The first gap of a non-separable three-dimensional optical lattice, without searching the zone

An atom in the infinite continuum has H = −(∂x² + 2∂y² + ∂z²) + V, of period 2π in each coordinate, with

V = −C₁ − 0.6 C₂ − 0.6 C₃ + 1.5 C₄ + C₅ − C₆ − C₇
C₁ = cos x
C₂ = cos y
C₃ = cos z
C₄ = cos 2x
C₅ = cos x cos 2y
C₆ = cos x cos y cos 2z
C₇ = cos 2y cos 2z

All quantities are dimensionless, and Eₙ(k) is the nth Bloch level. Bound Δ = min E₂(k) − max E₁(k).

Bounds are rounded outwards (lower ones down, upper ones up). Percentages and bounds on Δ come from the printed numbers.

First compare with separable potentials. For factors in [−1, 1], a product falls short of 1 by at most the sum of their shortfalls, and is at most the mean of their squares. Both bounds are exact at the origin:

−1 + cos x + cos 2y ≤ C₅ ≤ 1/2 + (1/4) cos 2x + (1/4) cos 4y
−2 + cos x + cos y + cos 2z ≤ C₆ ≤ 1/2 + (1/6) cos 2x + (1/6) cos 2y + (1/6) cos 4z
−1 + cos 2y + cos 2z ≤ C₇ ≤ 1/2 + (1/4) cos 4y + (1/4) cos 4z
V ≥ V₋ = −2 + (4/3) cos 2x − 0.6 cos y + (5/6) cos 2y − 0.25 cos 4y − 0.6 cos z − (5/12) cos 4z
V ≤ V₊ = 3.5 − 2 cos x + 1.75 cos 2x − 1.6 cos y − cos 2y + 0.25 cos 4y − 0.6 cos z − 2 cos 2z

Their bands are sums of one-dimensional bands, whose edges are periodic or antiperiodic levels. Leaving out the constants:

axis | V₋: band 1 starts above | V₋: band 2 starts above | V₊: band 1 ends below
x | −0.213 | −0.021 | −0.859
y | −0.110 | 0.651 | −0.662
z | −0.165 | 0.492 | −0.804

So E₁ ≤ 3.5 − 0.859 − 0.662 − 0.804 = 1.175 and, exciting along x, E₂ ≥ −2 − 0.021 − 0.11 − 0.165 = −2.296. These bounds overlap, so they don't decide whether there is a gap.

Next put walls at x, y, z = ±π. Every Bloch state is allowed by free (Neumann) walls, and every state within hard (Dirichlet) walls obeys any Bloch condition. So at all k, E₂ is at least the second free level N₂, and E₁ at most the first hard level D₁. The box's states separate by parity. Term by term V ≥ −(1×1 + 0.6×1 + 0.6×1 + 1.5×1 + 1×1 + 1×1 + 1×1) = −6.7, and subdividing the cell proves V ≥ v = −3.79.

The factor cosⁿ(x/2) vanishes on the walls, and has ⟨−∂x²⟩ = n²/(8n − 4) and ⟨cos hx⟩ = n!²/[(n − h)!(n + h)!]. The product with n = 1, 1 and 2 has kinetic energy 1/4 + 1/2 + 1/3, and ⟨C₁⟩ = 1/2, ⟨C₂⟩ = 1/2, ⟨C₃⟩ = 2/3, ⟨C₄⟩ = 0, ⟨C₅⟩ = 0, ⟨C₆⟩ = 1/24 and ⟨C₇⟩ = 0. So D₁ ≤ −0.158.

N₂ is the least of the second all-even free level and the other parities' lowest ones.

In large bases of sines and cosines, Ritz's method and a Schur complement, with V ≥ −3.79 on the omitted functions, give:

walls | first function | its energy | lowest level | second level
free | 1 | 0 | [−0.730, −0.729] | [0.529, 0.530]
free | sin(z/2) | 0.55 | [−0.059, −0.058] | –
free | sin(y/2) | 0.8 | [0.128, 0.129] | –
free | sin(x/2) | 0.75 | [−0.28517, −0.28516] | –
free | sin(y/2) sin(z/2) | 1.35 | [0.724, 0.725] | –
free | sin(x/2) sin(z/2) | 1.3 | [0.376, 0.377] | –
free | sin(x/2) sin(y/2) | 1.55 | [0.577, 0.578] | –
free | sin(x/2) sin(y/2) sin(z/2) | 2.1 | [1.216, 1.217] | –
hard | cos(x/2) cos(y/2) cos(z/2) | −0.1 | [−0.35525, −0.35524] | –

So N₂ ≥ −0.28517, from the sin(x/2) level, D₁ ≤ −0.35524, and Δ ≥ 0.07007. Conversely, E₂ ≤ −0.28516 at k = (1/2, 0, 0) and E₁ ≥ −0.35525 at (1/2, 1/2, 1/2), so Δ ≤ 0.07009. Reflected in the walls, a box's states are Bloch states, and here the walls lose nothing within the precision. Smaller bases, with at least one function for each level, fall short of that upper bound on Δ as follows.

kinetic energy up to | free functions | N₂ ≥ | D₁ ≤ | Δ ≥ | relative shortfall | time
1 | 10 | −2.74 | −0.09 | −2.65 | 3881% | 79 ms
2.5 | 26 | −1.59 | −0.09 | −1.50 | 2240% | 0.2 s
5 | 59 | −0.37 | −0.20 | −0.17 | 343% | 86 ms
10 | 138 | −0.300 | −0.328 | 0.028 | 60% | 0.1 s
20 | 343 | −0.2853 | −0.3543 | 0.0690 | 1.6% | 0.2 s
40 | 907 | −0.28517 | −0.35523 | 0.07006 | 0.043% | 0.5 s

Moving one pair of walls to 0 and 2π gives N₂ ≥ −0.673 and D₁ ≤ 0.042 for x; N₂ ≥ −0.472 and D₁ ≤ 0.263 for y; N₂ ≥ −0.663 and D₁ ≤ 0.289 for z. Each of these fails to separate the bands.